Bottom of the lowest band, from local energies, in a rectangular lattice with plane group pm

A particle in the infinite continuum has H = −∇² + V, where

V = −0.8 C₁ − 0.5 C₂ − 0.6 C₃
C₁ = cos x
C₂ = cos y
C₃ = cos x sin y

The coordinates are the phases bᵢ·r of the cell's reciprocal basis, so ∇² = ∂x² + 2∂y², with energies in units of ħ²b₁²/2m. Reciprocal vectors G = (h, j) have integer entries, and |G|² = h² + 2j². Bound the least energy E₀, which is measured from V's mean.

Bounds are rounded outwards (lower ones down, upper ones up). Percentages come from the printed numbers.

Term by term V ≥ −(0.8×1 + 0.5×1 + 0.6×1) = −1.9, and subdividing the cell proves V ≥ v = −1.59. To improve on E₀ ≥ −1.59, write H = (∇ + ∇S)†·(∇ + ∇S) + ε, with S real and periodic. Here ε = V + ∇²S − |∇S|² is the local energy of exp(−S). The first term is nonnegative and annihilates exp(−S), so min ε ≤ E₀ ≤ max ε (Barta).

Build S from C₁, C₂ and C₃. Each symmetrized wave C below has −∇²C = tC, so its coefficient in ∇Cᵢ·∇Cⱼ is that in CᵢCⱼ times (tᵢ + tⱼ − t)/2.

wave | t | size at most
C₁ | 1 | 1
C₂ | 2 | 1
C₃ | 3 | 1
C₄ = sin y | 2 | 1
C₅ = cos x cos y | 3 | 1
C₆ = cos 2x | 4 | 1
C₇ = cos 2x sin y | 6 | 1
C₈ = cos 2y | 8 | 1
C₉ = cos x sin 2y | 9 | 1
C₁₀ = cos 2x cos 2y | 12 | 1

C₁² = 1/2 + (1/2) C₆, so |∇C₁|² = 1/2 − (1/2) C₆
C₁C₂ = C₅, so ∇C₁·∇C₂ = 0
C₁C₃ = (1/2) C₄ + (1/2) C₇, so ∇C₁·∇C₃ = (1/2) C₄ − (1/2) C₇
C₂² = 1/2 + (1/2) C₈, so |∇C₂|² = 1 − C₈
C₂C₃ = (1/2) C₉, so ∇C₂·∇C₃ = −C₉
C₃² = 1/4 + (1/4) C₆ − (1/4) C₈ − (1/4) C₁₀, so |∇C₃|² = 3/4 + (1/4) C₆ + (1/4) C₈ + (3/4) C₁₀

For S = s₁C₁ + s₂C₂ + s₃C₃, ε has mean −0.5 s₁² − s₂² − 0.75 s₃², and its terms include C₁ times −0.8 − s₁, C₂ times −0.5 − 2 s₂ and C₃ times −0.6 − 3 s₃.

The coefficients −0.8, −0.25 and −0.2 would make ∇²S cancel V. Tuned for a term-by-term estimate, S = −0.3 C₁ − 0.25 C₂ − 0.2 C₃ gives
ε = −0.1375 − 0.5 C₁ − 0.06 C₄ + 0.035 C₆ + 0.06 C₇ + 0.0525 C₈ + 0.1 C₉ − 0.03 C₁₀.
The waves add up to at most 0.8375 in size, so E₀ ≥ −0.975.

Tuned for the true minimum, S = −0.43 C₁ − 0.19 C₂ − 0.18 C₃ gives
ε = −0.15285 − 0.37 C₁ − 0.12 C₂ − 0.06 C₃ − 0.0774 C₄ + 0.08435 C₆ + 0.0774 C₇ + 0.028 C₈ + 0.0684 C₉ − 0.0243 C₁₀.
At (0, 0), ε ≈ −0.555, and subdivision proves −0.573 ≤ ε ≤ 0.51 everywhere.

Since min ε is concave in S, it can be maximized numerically, and then proved by subdivision. The listed waves join S in order of their terms' sizes in the last ε above. The shortfall is measured from the upper end of −0.36109 ≤ E₀ ≤ −0.36108, which Ritz's method and a Schur complement give in 475 fully symmetric functions (the ground state is positive, so it has that symmetry).

waves in S | rounded coefficients of C₁, C₂, C₃ | E₀ ≥ | relative shortfall | time
C₁, C₂ and C₃ | −0.43, −0.20, −0.18 | −0.573 | 59% | 31 ms
+ C₄, C₆ | −0.64, −0.20, −0.12 | −0.458 | 27% | 45 ms
+ C₇, C₈, C₉ | −0.62, −0.23, −0.16 | −0.420 | 16% | 60 ms
+ C₅, C₁₀ | −0.62, −0.22, −0.16 | −0.408 | 13% | 69 ms
+ 10 more from the previous row's ε | −0.68, −0.23, −0.18 | −0.380 | 5.2% | 0.2 s
+ 20 more from the previous row's ε | −0.70, −0.23, −0.19 | −0.3711 | 2.8% | 0.5 s

Second-order perturbation theory gives −0.8²×(1/2)/1 − 0.5²×(1/2)/2 − 0.6²×(1/4)/3 ≈ −0.4125, which is provably too low, by about 14% of |E₀|.

Scale V by λ, and compare the first row's bound and relative shortfall with those of the Schur complement on the 6 functions of least t, which lowers λV among the rest to a floor proved afresh for each λ. Barta's bounds use the unrounded coefficients.

λ | E₀ at most | floor of λV | rounded coefficients in S | Barta | Schur
0.25 | −0.0255030 | −0.396 | −0.16, −0.061, −0.053 | −0.0585 (129%) | −0.0255104 (0.029%)
1 | −0.36108 | −1.59 | −0.43, −0.20, −0.18 | −0.573 (59%) | −0.3665 (1.5%)
4 | −3.29 | −6.33 | −0.94, −0.48, −0.49 | −3.79 (15%) | −4.11 (25%)
16 | −18.88 | −25.3 | −1.9, −1.0, −1.1 | −19.56 (3.6%) | −26.1 (38%)

Barta's bound is the higher only at λ = 4 and 16.